Two bosons and an impurity in a one-dimensional trap

Two identical bosons A of mass 4 and an atom B of mass 3 move on a continuous line, each in a harmonic trap with ħ = ω = 1. Pairs repel by gδ(x − x′), with g(AA) = 1 and g(AB) = 10. E is the third level of odd parity of the internal motion, without the centre of mass's ½.

Bounds are rounded outwards (lower ones down, upper ones up). Gaps come from the printed numbers.

In mass-scaled coordinates this is a plane oscillator, where a pair of reduced mass μ makes a δ line of strength γ = g√μ: 1√2 = 1.4142 for AA and 10√(12/7) = 13.093 for AB. Each ordering fills a wedge of angle φ, with cos²φ = 2 × (12/7)/4² = 3/14 (62.425°) for AAB and cos²φ = (12/7) × (12/7)/3² = 16/49 (55.150°) for ABA. Free levels are 2, 4, 4, 6, 6, 6, 8, 8, …, and hard cores on all three pairs give 1 + 360°/62.425° in AAB, so 4 ≤ E ≤ 6.767.

In the free states with (3, 0) and (1, 2) quanta along and across AA, √π V = 1.4142 × [[1, 0], [0, 1/2]] + 2 × 13.093 × [[0.2083, −0.1354], [−0.1354, 0.5942]] ≈ [[6.869, −3.546], [−3.546, 16.267]], with eigenvalues 5.681 and 17.455, so first order estimates 4 + 17.455/√π = 13.848, beyond even the hard-core value.

Weinstein weakens each line by letting it act on only n Hermite modes. With G their free resolvent, each negative eigenvalue of 1/γ + G(ε) is a level lifted above ε. Take ε = 4.85 and the mode x exp(−x²/2), which leaves 3.35 for the motion across. On one line G = Γ(−1.425)/2Γ(−0.925) = −0.09226. Between lines whose directions differ by θ, √π G = Σⱼ C(2j, j) 4⁻ʲ cos²ʲ⁻¹θ (cos²θ − 2j sin²θ)/(2j + 2 − ε):
AA and AB, θ = 62.425°: √(3/14) × [−1/2.85 + (19/28)/0.85 − (369/1568)/1.15 − (405/6272)/3.15 − 0.0163/5.15 + …], so the whole series gives G = 0.05705
AB and the other AB, θ = 180° − 55.150°: −√(16/49) × [−1/2.85 + (25/49)/0.85 − (696/2401)/1.15 − (2080/16807)/3.15 − 0.0482/5.15 + …], so G = 0.01769.
On AA and the normalized sum of the AB modes (whose coupling to AA gains √2), 1/γ + G = [[0.70711 − 0.09226, 0.08068], [0.08068, 0.07638 − 0.09226 + 0.01769]], with eigenvalues −0.0086 and 0.625. Of three free levels under 4.85, two can stay, so E ≥ 4.85. At 4.9, [[0.647, 0.063], [0.063, 0.046]] lifts zero of three, too few.

Rayleigh–Ritz with polynomials in each wedge's polar coordinates gives upper bounds. Gaps are relative to the shift from 4, about 1.74.
n | trial functions | lower | upper | gap | time
1 | hard cores | 4.85 | 6.77 | 110% | 40 ms
2 | 12 | 5.69 | 6.69 | 57% | 40 ms
4 | 40 | 5.7446 | 5.7472 | 0.15% | 60 ms
8 | 84 | 5.7447594 | 5.7447679 | 0.00049% | 80 ms
16 | 180 | 5.74476543 | 5.74476636 | 5.3×10⁻⁵% | 0.19 s
So 5.74476543 ≤ E ≤ 5.74476636. Eight modes give 5.242 without AA (whose trial ⟨V⟩ is 0.383) and 4.487 without AB (whose trial ⟨V⟩ is 0.095).

The same methods enclose the other low levels of this symmetry.
level | free | bounds (lower at n = 8) | all cores hard
lowest | 2 | [3.03285, 3.03296] | 1 + 180°/62.425° ≈ 3.883 in AAB
second | 4 | [4.95424, 4.95459] | 3 + 180°/62.425° ≈ 5.883 in AAB
fourth | 6 | [6.89815, 6.89895] | 1 + 360°/55.150° ≈ 7.528 in ABA
fifth | 6 | [7.313537, 7.313539] | 5 + 180°/62.425° ≈ 7.883 in AAB
sixth | 6 | [7.704755, 7.704791] | 3 + 360°/62.425° ≈ 8.767 in AAB

Scaling all couplings:
g(AA), g(AB) | lower at n = 16 | upper
0.1, 1 | 4.6954063 | 4.6954065
0.5, 5 | 5.4308514 | 5.4308519
2, 20 | 6.0803482 | 6.0803490
10, 100 | 6.5954296 | 6.5954298